What an optimal T2′ certificate looks like

Example 1: NaP at 4.75 Å (singlet), in 6-311G

NaP, with its nuclei 4.75 Å apart along z. We keep 6 electrons in 32 localized RHF/6-311G orbitals, and freeze 20 core electrons. Filled in Hartree–Fock: 1 = σ(Na–P), 2 = s(P), 3 = px(P). Empty: 4 = sp(Na), 5 = py(Na), 6 = px(Na), 7 = σ*(Na–P), 8 = py(P). Outer (empty, and beyond the valence shells): 9–20 = s, s′, s′′, px, py, pz, px′, py′, pz′, px′′, py′′, pz′′ on Na; 21–32 = s, s′, s′′, px, py, pz, px′, py′, pz′, px′′, py′′, pz′′ on P.

H is the Hamiltonian in these orbitals, defined by its integrals rounded to doubles, and E₀ is its lowest singlet energy, in this finite basis and not the continuum. Energies are in millihartree, measured from the Hartree–Fock energy, rounded to −502.42735 hartree. Hartree–Fock means the solution that our iterations reach, which need not be the lowest. Bounds are proved, rounding errors included, and other numbers are only computed. The bounds are rounded outwards, and the windows between them come from the printed numbers. A solve can stop short of its optimum, usually by under 0.1 millihartree, so two solves of the same program can differ slightly.

A lower bound L comes from a semidefinite program that writes H − L as a sum of squares, plus terms that vanish at this electron number and spin. The P, Q and G conditions supply the squares O†O in which O is a sum of terms a_p a_q (P), of terms a†_p a†_q (Q), or of terms a†_p a_q and a constant (G). The T2′ condition supplies (C + u)†(C + u) + (C + v)(C + v)†, whose three-body parts cancel. Here C is a sum of cubic terms a†_p a_q a_r, and u and v are sums of single annihilators. We use the doublet part of T2′, in which C has spin ½ and is a sum of terms E_pq a_r, where E_pq = a†_p↑ a_q↑ + a†_p↓ a_q↓. The dual program minimizes the energy over one- and two-electron density matrices that give the vanishing terms a zero mean and no allowed square a negative one. No real state need have these relaxed density matrices. A square's mean is a quadratic form in its coefficients, so each condition says that this form's matrix has no negative eigenvalue. To write it, we normal-order the terms with respect to Hartree–Fock, and count distinct products of spin-orbital operators as orthonormal.

An upper bound comes from a trial state, for which we try two or more choices of orbitals and starting point, suggested by a rough solve with T2′, and keep the most promising. Apart from the bound, we compute the state's second-order perturbation correction, from a random sample of its terms if there are too many to sum. After the rough solve, each solve starts near the trial state's density matrices or from an earlier solution, so a relaxed value that hardly affects the lower bound can stay too close to the trial state's.

A selected-CI trial state of about 100,000 determinants in natural orbitals gives E₀ ≤ −86.33, and second-order perturbation theory would lower its energy by less than 0.01. P, Q and G give E₀ ≥ −100.23, so the window between the bounds is 13.90 wide. Adding T2′ gives E₀ ≥ −87.48, a window of 1.15.

Where the energy is. The pair energy of two occupied orbitals is the mean of the terms of H that move an electron from each into the empty orbitals.
pair (a selection) | in the trial state | relaxed, with P, Q and G | relaxed, with T2′ too
1,1: σ(Na–P), σ(Na–P) | −19.1 | −18.1 | −18.4
1,2: σ(Na–P), s(P) | −4.6 | −5.4 | −4.6
1,3: σ(Na–P), px(P) | −3.3 | −5.1 | −3.4
2,2: s(P), s(P) | −6.3 | −8.7 | −6.6
2,3: s(P), px(P) | −3.0 | −4.5 | −3.2
3,3: px(P), px(P) | 0.0 | −2.7 | −5.5

Where the slack is. The certificate isn't unique, since a conserved quantity such as N̂ times an annihilator can be moved between C and u and v. We move all of those out of C, which makes its coefficients traceless. A block's weight is the sum of its squared coefficients, its rank counts its orthogonal squares that weigh over 1 millihartree, and its slack is the mean of its squares in the trial state. The slacks add up to the window, apart from rounding. A spin multiplet of squares counts once in the rank, and in full in the weight. With T2′, the ranks can depend on how many squares our solver starts with, and need not be what the optimum requires. With P, Q and G alone:
block | rank | weight | slack
singlet P | 435 | 210000 | 2.29
triplet P | 356 | 200000 | 2.87
singlet Q | 3 | 560 | 1.32
triplet Q | 0 | under 1 | 0.00
singlet G | 333 | 360000 | 4.37
triplet G | 305 | 330000 | 3.04
With T2′:
block | rank | weight | slack
singlet P | 233 | 22000 | 0.05
triplet P | 212 | 28000 | 0.10
singlet Q | 1 | 88 | 0.01
triplet Q | 0 | under 1 | 0.00
singlet G | 139 | 4000 | 0.01
triplet G | 137 | 5200 | 0.01
T2′ | 60 | 670000 | 0.96

Dressed annihilators. The Hartree–Fock state is annihilated by a_s if s is empty and by a†_s if s is filled. So call a_s the leading term of s, in u if s is empty and in v if it is filled. Let Z be the Gram matrix of the T2′ squares' coefficients, shared equally between the two spins, and let W be its block on the leading terms. Column s of Z W⁻¹ defines a square τ_s with the coefficient 1 on the leading term of s and 0 on the other leading terms. Here W is nearly singular, so in forming the τ_s we don't count the leading terms of 1, 3, 5, 6, 7 and 8. With no repulsion, W could be f − μ on the empty orbitals and μ − f on the filled ones, for the Fock matrix f and a Fermi level μ. The table compares them, for the valence orbitals and one outer orbital of each type. It then gives, in thousandths, the trial state's mean of the leading term's square alone (n_s or 1 − n_s, for one spin), its mean of τ_s, and the mean of τ_s at the relaxed density matrices of P, Q and G, where a negative value is a violation. We start the solver with each W_ss near |f_ss − μ|. We stop it once the bound has settled, so a W_ss that hardly affects the bound can still be well off its optimal value.
orbital (a selection) | f_ss | W_ss | leading term alone | τ_s | τ_s, relaxed
1 σ(Na–P) | −208 | 19 | 254.7 | – | –
2 s(P) | −587 | 271 | 17.6 | 0.15 | −7.4
3 px(P) | −211 | 4 | 505.2 | – | –
4 sp(Na) | −7 | 32 | 51.2 | 0.38 | 0.4
5 py(Na) | 15 | 6 | 2.6 | – | –
6 px(Na) | 17 | 6 | 1.0 | – | –
7 σ*(Na–P) | 10 | 23 | 206.4 | – | –
8 py(P) | 89 | 11 | 490.9 | – | –
9 outer s(Na) | 3713 | 3440 | 0.1 | 0.02 | 0.1
12 outer px(Na) | 2753 | 2400 | 0.0 | 0.00 | 0.0
21 outer s(P) | 25673 | 25309 | 3.2 | 0.03 | 0.5
24 outer px(P) | 632 | 498 | 5.6 | 0.28 | −4.9

Off the diagonal:
orbitals (a selection) | f_st | W_st
1,2 (occupied) | −83 | 55
22,23 (empty) | 64928 | 64596
21,22 (empty) | −46533 | −46242
21,23 (empty) | −36657 | −36334
10,11 (empty) | 22746 | 22476

Double excitations. If the state has the amplitude t on the excitation i↑ j↓ → a↑ b↓, then to first order τ_a needs the term −t E_bj a_i and τ_i the term t E_jb a_a, in order to vanish on it. First-order perturbation theory with the diagonal of f gives t = −(ai|bj)/Δ, where Δ = f_aa + f_bb − f_ii − f_jj. The trial state's counterpart is ⟨a†_a↑ a†_b↓ a_j↓ a_i↑⟩.
i,j → a,b (a selection) | (ai|bj) | Δ | first-order t | trial state | coefficient in τ_a | in τ_i
1,1 → 4,4: σ(Na–P), σ(Na–P) → sp(Na), sp(Na) | 7 | 402 | −0.017 | −0.028 | 0.007 | –
1,1 → 4,7: σ(Na–P), σ(Na–P) → sp(Na), σ*(Na–P) | 2 | 419 | −0.005 | −0.084 | −0.176 | –
1,1 → 7,7: σ(Na–P), σ(Na–P) → σ*(Na–P), σ*(Na–P) | 60 | 436 | −0.138 | −0.271 | – | –
1,1 → 7,26: σ(Na–P), σ(Na–P) → σ*(Na–P), outer pz(P) | 29 | 1050 | −0.028 | −0.027 | – | –
1,2 → 4,7: σ(Na–P), s(P) → sp(Na), σ*(Na–P) | 0 | 798 | 0.000 | 0.014 | 0.017 | –
1,3 → 7,24: σ(Na–P), px(P) → σ*(Na–P), outer px(P) | −35 | 1061 | 0.033 | 0.014 | – | –
1,3 → 24,7: σ(Na–P), px(P) → outer px(P), σ*(Na–P) | −4 | 1061 | 0.004 | 0.006 | −0.014 | –
2,1 → 4,7: s(P), σ(Na–P) → sp(Na), σ*(Na–P) | −6 | 798 | 0.008 | 0.021 | 0.009 | 0.008
2,1 → 7,7: s(P), σ(Na–P) → σ*(Na–P), σ*(Na–P) | −3 | 815 | 0.004 | 0.043 | – | −0.009
2,1 → 21,26: s(P), σ(Na–P) → outer s(P), outer pz(P) | 35 | 27092 | −0.001 | −0.014 | 0.021 | −0.020
2,2 → 7,7: s(P), s(P) → σ*(Na–P), σ*(Na–P) | 22 | 1194 | −0.018 | −0.017 | – | −0.030
2,2 → 21,21: s(P), s(P) → outer s(P), outer s(P) | 46 | 52520 | −0.001 | −0.022 | 0.018 | −0.018
2,2 → 24,24: s(P), s(P) → outer px(P), outer px(P) | 29 | 2438 | −0.012 | −0.018 | 0.017 | −0.019
2,2 → 25,8: s(P), s(P) → outer py(P), py(P) | 31 | 1877 | −0.017 | −0.018 | 0.037 | −0.026
3,1 → 6,7: px(P), σ(Na–P) → px(Na), σ*(Na–P) | 9 | 446 | −0.020 | −0.008 | – | –
3,1 → 24,26: px(P), σ(Na–P) → outer px(P), outer pz(P) | −37 | 1675 | 0.022 | 0.009 | −0.033 | –
3,2 → 24,21: px(P), s(P) → outer px(P), outer s(P) | −45 | 27103 | 0.002 | 0.013 | −0.031 | –

Other terms. These are the largest coefficients of E_pq a_r in some of the τ_s. Before each we give the integral (sr|pq), to which its product with a†_s contributes.

τ_2, led by s(P):
p,q,r | (sr|pq) | coefficient
2,8,8: s(P), py(P), py(P) | 91 | −0.14
2,3,3: s(P), px(P), px(P) | 81 | −0.13
21,21,2: outer s(P), outer s(P), s(P) | 403 | −0.11
21,25,8: outer s(P), outer py(P), py(P) | −46 | 0.10
21,24,3: outer s(P), outer px(P), px(P) | −44 | 0.10
2,1,1: s(P), σ(Na–P), σ(Na–P) | 57 | −0.09
2,2,2: s(P), s(P), s(P) | 466 | −0.09
21,26,1: outer s(P), outer pz(P), σ(Na–P) | 35 | −0.08

τ_26, led by outer pz(P):
p,q,r | (sr|pq) | coefficient
2,1,2: s(P), σ(Na–P), s(P) | −28 | −0.08
2,2,1: s(P), s(P), σ(Na–P) | −78 | −0.08
7,1,1: σ*(Na–P), σ(Na–P), σ(Na–P) | 29 | 0.05
21,26,2: outer s(P), outer pz(P), s(P) | −18 | −0.05
21,29,2: outer s(P), outer pz′(P), s(P) | 20 | 0.05
1,1,1: σ(Na–P), σ(Na–P), σ(Na–P) | −50 | −0.05
29,26,1: outer pz′(P), outer pz(P), σ(Na–P) | 26 | 0.04
27,24,1: outer px′(P), outer px(P), σ(Na–P) | 20 | 0.04

How the squares rebuild H. The term a†_s↑ a†_p↓ a_q↓ a_r↑ has the coefficient (sr|pq) in H. The T2′ squares supply it through products of a cubic term with a single operator from u or v, which can carry any of the four indices, and through products of two cubic terms. Up to rounding, the parts in each row add up to the integral.
integral (a selection) | value | single s | single r | single p | single q | two cubic terms | P | Q and G
(1,2|1,2) | 57 | 0 | 25 | 0 | 25 | −1 | 1 | 8
(1,2|7,2) | −35 | 0 | −15 | −1 | −14 | −2 | −1 | −3
(2,3|2,3) | 81 | 35 | 0 | 35 | 0 | 5 | 1 | 5
(2,3|2,24) | 39 | 12 | 0 | 11 | 10 | 2 | 1 | 3
(2,3|21,24) | −44 | −26 | 0 | 0 | −3 | −11 | −4 | 0
(2,3|21,27) | 44 | 15 | 0 | 0 | 15 | 6 | 7 | 0
(2,8|2,8) | 91 | 38 | 1 | 38 | 1 | 5 | 1 | 6
(2,21|23,21) | 104 | 0 | 13 | 3 | 48 | 31 | 1 | 8
(2,23|22,23) | 133 | 5 | 31 | −1 | 75 | 0 | 16 | 5
(3,24|3,24) | 63 | 0 | 18 | 0 | 18 | 12 | 12 | 2
(21,23|22,23) | −911 | −196 | −174 | −268 | −260 | −21 | 20 | −12
(22,23|22,23) | 1106 | 339 | 202 | 339 | 202 | 8 | −9 | 24

Example 2: methaneselenol with its C–Se–H6 angle at 85°, in 6-31G

The definitions and methods carry over from above, with every symbol now referring to this example.

Methaneselenol (CH₄Se, SMILES C[SeH]), with its C–Se–H6 angle set to 85°. Its nuclei are fixed at these points, in Å:
C −0.005 −1.531 0
Se −0.039 0.426 0
H3 0.497 −1.886 0.896
H4 −1.041 −1.859 0
H5 0.497 −1.886 −0.896
H6 1.404 0.325 0
We keep 14 electrons in 29 delocalized RHF/6-31G orbitals, and freeze 30 core electrons. They are named by their main parts. Filled in Hartree–Fock: 1 = σ(C–Se) + σ(C–H3) + σ(C–H4) + σ(C–H5) + sp(Se) + σ(Se–H6), 2 = σ(C–H3) + σ(C–H4) + σ(C–H5) − sp(Se) − σ(Se–H6), 3 = σ(C–H3) − σ(C–H4) + σ(C–H5) + σ(Se–H6), 4 = σ(C–H3) − σ(C–H5), 5 = σ(C–Se) − σ(C–H4) + sp(Se) − σ(Se–H6), 6 = σ(C–Se) − sp(Se) + σ(Se–H6), 7 = pz(Se). Empty: 8 = σ*(C–Se) + σ*(Se–H6), 9 = σ*(C–Se) − σ*(Se–H6), 10 = σ*(C–H3) + σ*(C–H4) + σ*(C–H5), 11 = σ*(C–H3) − σ*(C–H4) + σ*(C–H5), 12 = σ*(C–H3) − σ*(C–H5). Outer (empty, and beyond the valence shells): 13–16 = s, px, py, pz on C; 17–25 = s, px, py, pz, dxy, dyz, dz², dxz, dx²−y² on Se; 26 = s on H3; 27 = s on H4; 28 = s on H5; 29 = s on H6.

Energies are in millihartree, measured from the Hartree–Fock energy, rounded to −2439.63986 hartree.

A selected-CI trial state of about 1 million determinants in localized orbitals gives E₀ ≤ −178.3, and second-order perturbation theory would lower its energy by 0.74. P, Q and G give E₀ ≥ −228.1, so the window between the bounds is 49.8 wide. Adding T2′ gives E₀ ≥ −180.3, a window of 2.0.

Where the energy is.
pair (a selection) | in the trial state | relaxed, with P, Q and G | relaxed, with T2′ too
1,3 | −6.6 | −10.0 | −6.7
1,4 | −7.3 | −10.8 | −7.3
2,6 | −5.8 | −8.7 | −5.9
3,3 | −9.2 | −11.1 | −9.3
3,4 | −10.8 | −13.2 | −11.0
3,5 | −10.3 | −12.8 | −10.5
4,4 | −12.4 | −15.0 | −12.5
5,5 | −11.8 | −13.7 | −12.0
5,6 | −10.5 | −12.3 | −10.7
6,6 | −10.2 | −12.2 | −10.3

Where the slack is. With P, Q and G alone:
block | rank | weight | slack
singlet P | 253 | 31000 | 5.25
triplet P | 188 | 74000 | 5.81
singlet Q | 19 | 1600 | 3.52
triplet Q | 1 | 79 | 0.22
singlet G | 156 | 40000 | 25.58
triplet G | 94 | 24000 | 9.39
With T2′:
block | rank | weight | slack
singlet P | 96 | 12000 | 0.04
triplet P | 75 | 14000 | 0.01
singlet Q | 3 | 180 | 0.03
triplet Q | 0 | under 1 | 0.00
singlet G | 14 | 1900 | 0.18
triplet G | 9 | 150 | 0.00
T2′ | 32 | 66000 | 1.71

Dressed annihilators.
orbital (a selection) | f_ss | W_ss | leading term alone | τ_s | τ_s, relaxed
1 | −1018 | 720 | 8.2 | 0.11 | −5.3
2 | −851 | 583 | 9.2 | 0.12 | −6.2
3 | −602 | 353 | 15.4 | 0.17 | −7.4
4 | −593 | 342 | 15.2 | 0.18 | −6.7
5 | −491 | 269 | 21.9 | 0.21 | −6.5
6 | −446 | 226 | 21.9 | 0.28 | −7.0
7 | −338 | 117 | 9.6 | 0.24 | 5.7
8 | 230 | 110 | 23.4 | 0.31 | −8.0
9 | 351 | 225 | 16.6 | 0.17 | −6.1
10 | 594 | 434 | 10.5 | 0.08 | −3.0
11 | 622 | 447 | 11.7 | 0.10 | −3.2
12 | 630 | 455 | 11.6 | 0.10 | −3.4
13 | 1298 | 1122 | 0.9 | 0.02 | −0.3
14 | 769 | 637 | 2.7 | 0.05 | −1.4
17 | 427 | 348 | 3.8 | 0.05 | −0.8
18 | 410 | 340 | 2.0 | 0.04 | −0.3
21 | 4042 | 3744 | 0.1 | 0.00 | 0.0
26 | 888 | 741 | 1.4 | 0.03 | −0.1

Off the diagonal:
orbitals (a selection) | f_st | W_st
11,27 (empty) | −323 | −270
9,29 (empty) | −278 | −231
12,26 (empty) | 274 | 231
10,28 (empty) | 250 | 215

Double excitations.
i,j → a,b (a selection) | (ai|bj) | Δ | first-order t | trial state | coefficient in τ_a | in τ_i
1,4 → 10,12 | 46 | 2835 | −0.016 | −0.020 | 0.017 | −0.015
2,2 → 9,9 | 44 | 2404 | −0.018 | −0.021 | 0.018 | −0.023
2,4 → 10,12 | 42 | 2668 | −0.016 | −0.019 | 0.017 | −0.014
3,3 → 10,10 | 39 | 2392 | −0.016 | −0.021 | 0.019 | −0.019
3,3 → 11,11 | 96 | 2448 | −0.039 | −0.052 | 0.049 | −0.042
3,5 → 9,9 | −24 | 1795 | 0.013 | 0.019 | −0.018 | 0.018
4,3 → 11,12 | 29 | 2447 | −0.012 | −0.020 | 0.019 | −0.017
4,3 → 12,11 | 47 | 2447 | −0.019 | −0.023 | 0.022 | −0.015
4,4 → 10,10 | 48 | 2374 | −0.020 | −0.026 | 0.024 | −0.023
4,4 → 12,12 | 113 | 2446 | −0.046 | −0.061 | 0.058 | −0.048
5,3 → 11,11 | 47 | 2337 | −0.020 | −0.027 | 0.027 | −0.022
5,5 → 8,8 | 60 | 1442 | −0.042 | −0.057 | 0.057 | −0.057
5,5 → 8,9 | −24 | 1563 | 0.015 | 0.025 | −0.022 | 0.023
5,5 → 9,9 | 66 | 1684 | −0.039 | −0.053 | 0.053 | −0.050
5,6 → 8,9 | 35 | 1518 | −0.023 | −0.032 | 0.030 | −0.031
6,5 → 8,8 | 22 | 1397 | −0.016 | −0.020 | 0.025 | −0.018
6,5 → 8,9 | 28 | 1518 | −0.018 | −0.029 | 0.027 | −0.028
6,6 → 8,8 | 69 | 1352 | −0.051 | −0.073 | 0.074 | −0.078
6,6 → 9,9 | 41 | 1594 | −0.026 | −0.034 | 0.036 | −0.034
7,7 → 9,9 | 20 | 1378 | −0.015 | −0.021 | 0.024 | −0.028
7,7 → 17,17 | 34 | 1530 | −0.022 | −0.031 | 0.032 | −0.027
7,7 → 20,20 | 51 | 1566 | −0.033 | −0.041 | 0.041 | −0.028

Other terms.

τ_3:
p,q,r | (sr|pq) | coefficient
27,11,27 | −45 | 0.12
27,27,11 | −68 | 0.12
27,27,3 | 354 | −0.09
27,11,11 | 18 | −0.08
27,27,10 | 65 | −0.08
27,10,27 | 29 | −0.08
27,27,5 | 90 | −0.07
11,11,3 | 470 | −0.07

τ_6:
p,q,r | (sr|pq) | coefficient
15,15,8 | 76 | −0.12
12,12,8 | 92 | −0.11
11,11,8 | 90 | −0.11
29,29,8 | −47 | 0.11
10,10,8 | 81 | −0.10
19,19,8 | −37 | 0.10
22,22,8 | −65 | 0.10
4,4,8 | 80 | −0.09

τ_11:
p,q,r | (sr|pq) | coefficient
27,27,5 | −63 | −0.06
27,27,3 | −68 | −0.06
11,3,3 | 96 | 0.05
14,11,11 | −79 | −0.04
1,4,4 | −35 | −0.04
28,28,4 | 52 | 0.04
3,3,11 | 470 | 0.04
12,10,4 | −44 | −0.04

τ_12:
p,q,r | (sr|pq) | coefficient
12,4,4 | 113 | 0.06
4,4,12 | 507 | 0.04
16,12,12 | −80 | −0.04
28,28,4 | −46 | −0.04
26,26,4 | −46 | −0.04
1,3,4 | −35 | −0.03
11,10,4 | −43 | −0.03
1,4,3 | −34 | −0.03

How the squares rebuild H.
integral (a selection) | value | single s | single r | single p | single q | two cubic terms | P | Q and G
(1,2|1,2) | 110 | 17 | 7 | 17 | 7 | 29 | 0 | 32
(1,3|10,11) | 64 | 23 | 14 | 6 | 9 | 11 | 0 | 1
(1,4|1,4) | 75 | 18 | 6 | 18 | 6 | 5 | 1 | 22
(1,4|10,12) | 69 | 26 | 15 | 6 | 9 | 12 | 0 | 1
(3,11|3,11) | 96 | 15 | 22 | 15 | 22 | 1 | 9 | 12
(4,12|4,12) | 113 | 17 | 27 | 17 | 27 | 1 | 10 | 14
(10,11|10,11) | 87 | 3 | 2 | 3 | 2 | 20 | 57 | 1
(10,12|10,12) | 91 | 3 | 2 | 3 | 2 | 20 | 60 | 1

Example 3: difluorocarbene with its F1–C and C–F3 bonds stretched to 1.80 Å, in cc-pVDZ

The definitions and methods carry over from above, with every symbol now referring to this example.

Difluorocarbene (CF₂, SMILES F[C]F, with its heavy atoms numbered from the left), with its F1–C and C–F3 bonds stretched from 1.30 to 1.80 Å. Its nuclei are fixed at these points, in Å:
F1 0 −1.433 0.272
C 0 0 −0.817
F3 0 1.433 0.272
We keep 18 electrons in 39 localized RHF/cc-pVDZ orbitals, and freeze 6 core electrons. Filled in Hartree–Fock: 1 = s(F1), 2 = p(F1), 3 = px(F1), 4 = σ(F1–C), 5 = s(C), 6 = σ(C–F3), 7 = s(F3), 8 = p(F3), 9 = px(F3). Empty: 10 = σ*(F1–C), 11 = px(C), 12 = σ*(C–F3). Outer (empty, and beyond the valence shells): 13–21 = s, px, py, pz, dxy, dyz, dz², dxz, dx²−y² on F1; 22–30 = s, px, py, pz, dxy, dyz, dz², dxz, dx²−y² on C; 31–39 = s, px, py, pz, dxy, dyz, dz², dxz, dx²−y² on F3.

Energies are in millihartree, measured from the Hartree–Fock energy, rounded to −236.45280 hartree.

A selected-CI trial state of about 1 million determinants in localized orbitals gives E₀ ≤ −559.9, and second-order perturbation theory would lower its energy by 15.8. P, Q and G give E₀ ≥ −725.1, so the window between the bounds is 165.2 wide. Adding T2′ gives E₀ ≥ −584.4, a window of 24.5.

Where the energy is.
pair (a selection) | in the trial state | relaxed, with P, Q and G | relaxed, with T2′ too
2,3: p(F1), px(F1) | −28.6 | −31.6 | −29.8
2,4: p(F1), σ(F1–C) | −27.4 | −33.2 | −29.3
3,4: px(F1), σ(F1–C) | −34.1 | −40.3 | −36.1
4,4: σ(F1–C), σ(F1–C) | −37.9 | −43.3 | −36.5
5,5: s(C), s(C) | −35.8 | −45.9 | −37.0
9,9: px(F3), px(F3) | −17.2 | −22.6 | −17.6

Where the slack is. With P, Q and G alone:
block | rank | weight | slack
singlet P | 415 | 47000 | 27.38
triplet P | 322 | 130000 | 21.88
singlet Q | 33 | 4000 | 10.47
triplet Q | 12 | 950 | 1.66
singlet G | 258 | 89000 | 74.86
triplet G | 165 | 41000 | 28.78
With T2′:
block | rank | weight | slack
singlet P | 81 | 6800 | 0.34
triplet P | 63 | 4900 | 0.06
singlet Q | 14 | 1900 | 0.74
triplet Q | 0 | under 1 | 0.00
singlet G | 32 | 9000 | 3.00
triplet G | 12 | 360 | 0.03
T2′ | 47 | 140000 | 20.24

Dressed annihilators. Here W is nearly singular, so in forming the τ_s we don't count the leading term of 11.
orbital (a selection) | f_ss | W_ss | leading term alone | τ_s | τ_s, relaxed
1 s(F1) | −1428 | 783 | 8.0 | 0.86 | −6.4
2 p(F1) | −637 | 49 | 12.9 | 6.07 | −6.8
3 px(F1) | −634 | 68 | 27.3 | 6.16 | −5.8
4 σ(F1–C) | −743 | 220 | 50.8 | 5.88 | −28.6
5 s(C) | −807 | 239 | 43.9 | 4.06 | −19.5
6 σ(C–F3) | −743 | 221 | 50.8 | 5.98 | −29.2
7 s(F3) | −1428 | 783 | 8.0 | 0.86 | −6.4
8 p(F3) | −637 | 50 | 12.9 | 5.72 | −4.7
9 px(F3) | −634 | 68 | 27.3 | 6.24 | −5.8
10 σ*(F1–C) | 60 | 91 | 57.1 | 4.66 | −26.5
11 px(C) | −45 | 3 | 54.9 | – | –
12 σ*(C–F3) | 60 | 90 | 57.1 | 4.70 | −26.5
13 outer s(F1) | 2188 | 1980 | 3.6 | 0.15 | −0.9
14 outer px(F1) | 1493 | 1335 | 6.8 | 0.25 | −1.2
17 outer dxy(F1) | 3992 | 3728 | 1.4 | 0.07 | −0.9
22 outer s(C) | 781 | 778 | 3.4 | 0.25 | −0.5
23 outer px(C) | 607 | 589 | 1.1 | 0.19 | −0.9
26 outer dxy(C) | 1307 | 1201 | 1.3 | 0.12 | −1.3

Off the diagonal:
orbitals (a selection) | f_st | W_st
6,7 (occupied) | −288 | 243
4,5 (occupied) | −132 | 100
1,5 (occupied) | −28 | 27
2,6 (occupied) | −24 | 20
18,27 (empty) | −246 | −215
13,27 (empty) | 243 | 208
13,15 (empty) | 226 | 208
24,27 (empty) | 207 | 166

Double excitations.
i,j → a,b (a selection) | (ai|bj) | Δ | first-order t | trial state | coefficient in τ_a | in τ_i
1,2 → 13,16: s(F1), p(F1) → outer s(F1), outer pz(F1) | 107 | 5820 | −0.018 | −0.019 | 0.019 | −0.006
1,3 → 13,14: s(F1), px(F1) → outer s(F1), outer px(F1) | 128 | 5743 | −0.022 | −0.022 | 0.024 | −0.007
1,4 → 10,10: s(F1), σ(F1–C) → σ*(F1–C), σ*(F1–C) | −8 | 2291 | 0.003 | 0.025 | −0.027 | 0.051
2,2 → 16,16: p(F1), p(F1) → outer pz(F1), outer pz(F1) | 126 | 4408 | −0.029 | −0.031 | 0.032 | −0.015
3,2 → 14,16: px(F1), p(F1) → outer px(F1), outer pz(F1) | 113 | 4331 | −0.026 | −0.024 | 0.028 | −0.006
3,3 → 14,14: px(F1), px(F1) → outer px(F1), outer px(F1) | 173 | 4254 | −0.041 | −0.041 | 0.046 | −0.005
4,2 → 10,16: σ(F1–C), p(F1) → σ*(F1–C), outer pz(F1) | −82 | 3007 | 0.027 | 0.021 | −0.025 | 0.033
4,4 → 10,10: σ(F1–C), σ(F1–C) → σ*(F1–C), σ*(F1–C) | 185 | 1606 | −0.115 | −0.146 | 0.172 | −0.229
4,4 → 10,15: σ(F1–C), σ(F1–C) → σ*(F1–C), outer py(F1) | −64 | 3174 | 0.020 | 0.019 | −0.006 | 0.015
4,5 → 10,10: σ(F1–C), s(C) → σ*(F1–C), σ*(F1–C) | −9 | 1670 | 0.005 | 0.032 | −0.042 | 0.044
4,6 → 10,12: σ(F1–C), σ(C–F3) → σ*(F1–C), σ*(C–F3) | −34 | 1606 | 0.021 | 0.020 | −0.034 | 0.037
5,5 → 10,10: s(C), s(C) → σ*(F1–C), σ*(F1–C) | 75 | 1734 | −0.043 | −0.060 | 0.082 | −0.095
5,5 → 11,11: s(C), s(C) → px(C), px(C) | 113 | 1524 | −0.074 | −0.123 | – | −0.168
5,5 → 11,29: s(C), s(C) → px(C), outer dxz(C) | −38 | 2860 | 0.013 | 0.020 | – | 0.014
5,5 → 22,22: s(C), s(C) → outer s(C), outer s(C) | 65 | 3176 | −0.020 | −0.021 | 0.026 | −0.019
6,5 → 12,22: σ(C–F3), s(C) → σ*(C–F3), outer s(C) | −41 | 2391 | 0.017 | 0.018 | −0.030 | 0.031
6,7 → 12,31: σ(C–F3), s(F3) → σ*(C–F3), outer s(F3) | 83 | 4419 | −0.019 | −0.016 | 0.018 | −0.025
6,9 → 12,32: σ(C–F3), px(F3) → σ*(C–F3), outer px(F3) | 98 | 2930 | −0.033 | −0.025 | 0.029 | −0.036
7,7 → 31,31: s(F3), s(F3) → outer s(F3), outer s(F3) | 118 | 7232 | −0.016 | −0.018 | 0.017 | −0.008
8,6 → 10,12: p(F3), σ(C–F3) → σ*(F1–C), σ*(C–F3) | 34 | 1500 | −0.023 | −0.023 | 0.033 | −0.033
8,8 → 33,33: p(F3), p(F3) → outer py(F3), outer py(F3) | 69 | 4530 | −0.015 | −0.016 | 0.018 | −0.005
8,8 → 33,34: p(F3), p(F3) → outer py(F3), outer pz(F3) | −73 | 4469 | 0.016 | 0.018 | −0.019 | 0.009
9,6 → 11,12: px(F3), σ(C–F3) → px(C), σ*(C–F3) | 54 | 1392 | −0.039 | −0.053 | – | −0.077
9,9 → 11,32: px(F3), px(F3) → px(C), outer px(F3) | 42 | 2716 | −0.015 | −0.018 | – | −0.016

Other terms.

τ_5, led by s(C):
p,q,r | (sr|pq) | coefficient
37,37,12: outer dz²(F3), outer dz²(F3), σ*(C–F3) | 60 | −0.21
8,8,12: p(F3), p(F3), σ*(C–F3) | 56 | −0.21
38,38,12: outer dxz(F3), outer dxz(F3), σ*(C–F3) | 58 | −0.20
36,36,12: outer dyz(F3), outer dyz(F3), σ*(C–F3) | 61 | −0.20
39,39,12: outer dx²−y²(F3), outer dx²−y²(F3), σ*(C–F3) | 59 | −0.20
35,35,12: outer dxy(F3), outer dxy(F3), σ*(C–F3) | 59 | −0.20
19,19,10: outer dz²(F1), outer dz²(F1), σ*(F1–C) | −60 | 0.20
2,2,10: p(F1), p(F1), σ*(F1–C) | −56 | 0.19

τ_9, led by px(F3):
p,q,r | (sr|pq) | coefficient
38,38,9: outer dxz(F3), outer dxz(F3), px(F3) | 867 | −0.36
31,31,9: outer s(F3), outer s(F3), px(F3) | 707 | −0.33
39,39,9: outer dx²−y²(F3), outer dx²−y²(F3), px(F3) | 867 | −0.33
35,35,9: outer dxy(F3), outer dxy(F3), px(F3) | 867 | −0.31
32,32,9: outer px(F3), outer px(F3), px(F3) | 730 | −0.29
34,34,9: outer pz(F3), outer pz(F3), px(F3) | 665 | −0.29
37,37,9: outer dz²(F3), outer dz²(F3), px(F3) | 820 | −0.29
8,8,11: p(F3), p(F3), px(C) | −86 | 0.28

τ_10, led by σ*(F1–C):
p,q,r | (sr|pq) | coefficient
17,17,4: outer dxy(F1), outer dxy(F1), σ(F1–C) | 246 | 0.41
21,21,4: outer dx²−y²(F1), outer dx²−y²(F1), σ(F1–C) | 245 | 0.40
18,18,4: outer dyz(F1), outer dyz(F1), σ(F1–C) | 252 | 0.39
1,1,4: s(F1), s(F1), σ(F1–C) | 248 | 0.39
19,19,4: outer dz²(F1), outer dz²(F1), σ(F1–C) | 245 | 0.39
20,20,4: outer dxz(F1), outer dxz(F1), σ(F1–C) | 237 | 0.38
2,2,4: p(F1), p(F1), σ(F1–C) | 227 | 0.37
3,3,4: px(F1), px(F1), σ(F1–C) | 221 | 0.35

How the squares rebuild H.
integral (a selection) | value | single s | single r | single p | single q | two cubic terms | P | Q and G
(1,2|13,16) | 97 | 32 | 5 | 8 | 25 | 21 | 1 | 6
(1,3|13,14) | 116 | 42 | 6 | 8 | 27 | 23 | 2 | 7
(3,14|3,14) | 173 | 0 | 61 | 0 | 61 | 11 | 4 | 36
(4,10|4,10) | 185 | 36 | 16 | 36 | 16 | 56 | 4 | 21
(7,8|7,8) | 165 | 21 | 3 | 21 | 3 | 5 | 1 | 111
(7,8|36,8) | −117 | 1 | −1 | −86 | −2 | −5 | 0 | −25
(7,9|7,9) | 161 | 33 | 1 | 33 | 1 | 4 | 1 | 89
(7,9|39,9) | 124 | 4 | 1 | 86 | −1 | 8 | 0 | 27
(9,38|31,34) | 85 | 1 | 71 | 2 | −8 | 6 | 0 | 13
(9,39|31,32) | 87 | 1 | 65 | 3 | −1 | 5 | 0 | 15
(11,23|11,23) | 100 | 0 | 34 | 0 | 34 | 12 | 12 | 8
(13,14|13,14) | 103 | 3 | 19 | 3 | 19 | 26 | 25 | 7